Which solvable potential comes closest to an ion with a frozen exponential core?

In the continuum in three dimensions, H = −½∇² + V(r) in atomic units, with V(r) = −2/r − 2(1/r + 1)e^(−2r). With n radial nodes, bound the levels (n = 0, ℓ = 3), (n = 0, ℓ = 4), (n = 3, ℓ = 0) and (n = 0, ℓ = 6) by pointwise comparison with solvable potentials. Errors, in brackets, are relative to the binding energy.

Bounds are rounded outwards (lower ones down, upper ones up). Errors and the gap come from the printed numbers; errors marked "under" are worst cases, rounded up.

Let U be V plus the centrifugal term. If U − W ≥ c everywhere, min–max puts each level above c plus W's level, and U − W ≤ c puts it below. Each c is proved in interval arithmetic, for rounded parameters. Only some of the forms tried are listed. On each side the last is the best, leaving aside any that barely improves on a simpler one. Errors are measured from the middle of the node count's interval.

For n = 0, ℓ = 3, U = −2/r − 2(1/r + 1)e^(−2r) + 6/r², and a validated node count gives −0.125146 < E < −0.125145.
- The Kratzer form, W = ½[s(s − 1)/r² − b/r], has the level ½[−b²/(2n + 2s)²]. With s = 3.79 and b = 3.66: W = 5.28705/r² − 1.83/r and U − W ≥ −0.01014, tightest at r ≈ 8.4. Adding ½[−(3.66/7.58)²] ≈ −0.11657 gives E ≥ −0.1268 (1.3%).
- The oscillator form, W = ½[s(s − 1)/r² + b²r²], has the level ½[b(4n + 2s + 1)]. With s = 4 and b = 0.0426: W = 6/r² + 0.00090738r² and U − W ≤ −0.2904, tightest at r ≈ 10. Adding ½[0.0426·9] ≈ 0.1917 gives E ≤ −0.098 (22%).
- Coulomb, with s = 4 and b = 4: W = 6/r² − 2/r and U − W ≤ 0, tightest at r = ∞. Adding ½[−(4/8)²] ≈ −0.125000 gives E ≤ −0.12500 (0.12%).
- From above, the search found no gain from moving s away from 4 in the Coulomb and oscillator forms.
The gap is 1.4%. This is how far the two best curves lie from U:
r | 3.9 | 5.9 | 8.6 | 12 | 16
probability inside r | 2% | 14% | 49% | 85% | 98%
Kratzer, below | 0.01239 | 0.00179 | 0.00001 | 0.00092 | 0.00230
Coulomb, above | 0.00103 | 0.00002 | 8×10⁻⁸ | 8×10⁻¹¹ | under 10⁻¹²

For n = 0, ℓ = 4, U = −2/r − 2(1/r + 1)e^(−2r) + 10/r², and a validated node count gives −0.08000268 < E < −0.08000267.
- Kratzer, with s = 4.85 and b = 3.79: W = 9.33625/r² − 1.895/r and U − W ≥ −0.004153, tightest at r ≈ 13. Adding ½[−(3.79/9.7)²] ≈ −0.076332 gives E ≥ −0.08049 (0.61%).
- Oscillator, with s = 5 and b = 0.0235: W = 10/r² + 0.000276125r² and U − W ≤ −0.19535, tightest at r ≈ 15. Adding ½[0.0235·11] ≈ 0.12925 gives E ≤ −0.0661 (17%).
- Coulomb, with s = 5 and b = 4: W = 10/r² − 2/r and U − W ≤ 0, tightest at r = ∞. Adding ½[−(4/10)²] ≈ −0.08000000 gives E ≤ −0.0800000 (0.0033%).

For n = 3, ℓ = 0, U = −2/r − 2(1/r + 1)e^(−2r), and a validated node count gives −0.1565 < E < −0.1564.
- The Eckart form, W = ½[s(s − 1)α²/sinh²(αr) − bα coth(αr)], has the level ½[−b²/(2n + 2s)² − α²(n + s)²] if b > 2α(n + s)². With α = 0.16, s = 0.89 and b = 6.89: W = −0.00125312/sinh²(0.16r) − 0.5512 coth(0.16r) and U − W ≥ 0.3939, tightest at r ≈ 0.18 and 8.2. Adding ½[−(6.89/7.78)² − 0.6224²] ≈ −0.5858 gives E ≥ −0.192 (23%).
- Coulomb, with s = 1 and b = 4: W = −2/r and U − W ≤ 0, tightest at r = ∞. Adding ½[−(4/8)²] ≈ −0.1250 gives E ≤ −0.125 (20%).

For n = 0, ℓ = 6, U = −2/r − 2(1/r + 1)e^(−2r) + 21/r², and a validated node count gives −0.0408163270 < E < −0.0408163268.
- Kratzer, with s = 6.9 and b = 3.89: W = 20.355/r² − 1.945/r and U − W ≥ −0.0011725, tightest at r ≈ 24. Adding ½[−(3.89/13.8)²] ≈ −0.0397293 gives E ≥ −0.040902 (0.21%).
- Oscillator, with s = 7 and b = 0.00968: W = 21/r² + 0.0000468512r² and U − W ≤ −0.10815, tightest at r ≈ 28. Adding ½[0.00968·15] ≈ 0.07260 gives E ≤ −0.0355 (13%).
- Coulomb, with s = 7 and b = 4: W = 21/r² − 2/r and U − W ≤ 0, tightest at r = ∞. Adding ½[−(4/14)²] ≈ −0.040816326531 gives E ≤ −0.04081632653 (under 2×10⁻⁶%).

By these comparisons, the step from (n = 3, ℓ = 0) up to (n = 0, ℓ = 3) is between −0.002 and 0.067, which leaves their order open.